A copper complex with 9 nuclei, in a field

An electron spin 1/2 has H = 40 Sᶻ + Σ A S·I (model values, MHz) with 1 × ⁶³Cu (I = 3/2, A = 12), 4 × ³⁵Cl (I = 3/2, A = 8), 2 × ³¹P (I = 1/2, A = 6) and 2 × ³¹P (I = 1/2, A = 2). Bound the lowest energy E at M = Sᶻ + Σ Iᶻ = −4, 0 and 5.

Bounds are rounded outwards (lower ones down, upper ones up), and the pieces' minima and the coefficients in Hψ/ψ are rounded down. Gains and percentages come from the printed bounds.

A star of bonds has no sign problem, so by Perron–Frobenius each group's total spin K is maximal in the lowest state, K = (3/2, 6, 1, 1). Give each a piece A S·K + βSᶻ − μm, with m = Sᶻ + Kᶻ. These sum to H − μM if Σβ = 40 + 3μ, and then E ≥ μM + the sum of their minima. Their lower Breit–Rabi levels are −A/4 − μm − ½√(A²(K+½)² + 2Aβm + β²), or AK/2 ± β/2 − μm in the stretched states m = ±(K+½). With μ = 0, β = (23, 2, 11, 4) gives E ≥ −23.354 − 28.852 − 9.686 − 3.373 = −65.265 at every M.

Barta's bound is E ≥ min Hψ/ψ for any ψ > 0, with the off-diagonal elements made negative. View a group as 2K qubits with n up, and take ψ = Π zⁿ. To the diagonal energy, flip-flops add −Σ|A|z(2K − n)/2 with the electron up, and −Σ|A|n/(2z) with it down.

M = −4. The basis state Sᶻ = −1/2, Kᶻ = (3/2, −3, −1, −1) gives E ≤ −(40 + 12×3/2 − 8×3 − 6×1 − 2×1)/2 = −13. With μ = −2 the minima are:
  A = 12, β = 8, at m = 0: −3 − ½√(24² + 8²) ≥ −15.650
  A = 8, β = 23, at m = −7/2: −2 − 7 − ½√(52² − 1288 + 23²) ≥ −31.052
  A = 6, β = 2, at m = −1/2: −1.5 − 1 − ½√(9² − 12 + 2²) ≥ −6.773
  A = 2, β = 1, at m = −1/2: −0.5 − 1 − ½√(3² − 2 + 1²) ≥ −2.915
So E ≥ −15.650 − 31.052 − 6.773 − 2.915 + 8 = −48.39. With z = (1.1, 0.58, 1, 1), Hψ/ψ is at least:
  electron up, Σn = 5: −72.64 + 12.6n₁ + 6.32n₂ + 6n₃ + 2n₄, least at (0, 1, 2, 2): −50.32
  electron down, Σn = 6: 17 − 11.455n₁ − 10.897n₂ − 6n₃ − 2n₄, least at (3, 3, 0, 0): −50.056
So E ≥ −50.32 by Barta. Diagonalizing 67 states certifies [−39.195, −39.194], with ⟨Kᶻ⟩ ≈ (−0.25, −2.21, −0.53, −0.92).

M = 0. The basis state Sᶻ = −1/2, Kᶻ = (3/2, 1, −1, −1) gives E ≤ −(40 + 12×3/2 + 8×1 − 6×1 − 2×1)/2 = −29. With μ = −1.5 the minima are:
  A = 12, β = 7, at m = 1: −3 + 1.5 − ½√(24² + 168 + 7²) ≥ −15.581
  A = 8, β = 21, at m = −1/2: −2 − 0.75 − ½√(52² − 168 + 21²) ≥ −30.031
  A = 6, β = 5, at m = −1/2: −1.5 − 0.75 − ½√(9² − 30 + 5²) ≥ −6.609
  A = 2, β = 2.5, at m = −1/2: −0.5 − 0.75 − ½√(3² − 5 + 2.5²) ≥ −2.851
So E ≥ −15.581 − 30.031 − 6.609 − 2.851 = −55.072. With z = (1.5, 1.5, 1, 1), Hψ/ψ is at least:
  electron up, Σn = 9: −124 + 15n₁ + 10n₂ + 6n₃ + 2n₄, least at (0, 5, 2, 2): −58
  electron down, Σn = 10: 17 − 10n₁ − 6.667n₂ − 6n₃ − 2n₄, least at (3, 7, 0, 0): −59.669
So E ≥ −59.669 by Barta. Diagonalizing 72 states certifies [−47.1199, −47.1198], with ⟨Kᶻ⟩ ≈ (0.47, 0.73, −0.08, −0.85).

M = 5. The basis state Sᶻ = −1/2, Kᶻ = (3/2, 6, −1, −1) gives E ≤ −(40 + 12×3/2 + 8×6 − 6×1 − 2×1)/2 = −49. With μ = −1.3 the minima are:
  A = 12, β = 7, at m = 1: −3 + 1.3 − ½√(24² + 168 + 7²) ≥ −15.781
  A = 8, β = 21, at m = 7/2: −2 + 4.55 − ½√(52² + 1176 + 21²) ≥ −30.318
  A = 6, β = 5, at m = 1/2: −1.5 + 0.65 − ½√(9² + 30 + 5²) ≥ −6.681
  A = 2, β = 3.1, at m = −1/2: −0.5 − 0.65 − ½√(3² − 6.2 + 3.1²) ≥ −2.912
So E ≥ −15.781 − 30.318 − 6.681 − 2.912 − 6.5 = −62.192. With z = (3.05, 5.07, 1.68, 1), Hψ/ψ is at least:
  electron up, Σn = 14: −327.34 + 24.3n₁ + 24.28n₂ + 8.04n₃ + 2n₄, least at (0, 10, 2, 2): −64.46
  electron down, Σn = 15: 17 − 7.968n₁ − 4.789n₂ − 4.786n₃ − 2n₄, least at (3, 12, 0, 0): −64.372
So E ≥ −64.46 by Barta. Diagonalizing 58 states certifies [−55.2071, −55.2070], with ⟨Kᶻ⟩ ≈ (1.20, 4.40, 0.62, −0.80).

Each bound's distance from the upper end of E's enclosure, relative to that end's gain below the basis state. The last two bounds optimize a log ψ that is quadratic in the n's:
M | gain | pieces | Barta | quadratic, lower | quadratic, upper
−4 | 26.194 | 35% | 42% | −39.229 (0.13%) | −39.194 (<0.01%)
0 | 18.1198 | 44% | 69% | −47.28 (0.88%) | −47.1193 (<0.01%)
5 | 6.207 | 113% | 149% | −55.68 (7.6%) | −55.2031 (0.063%)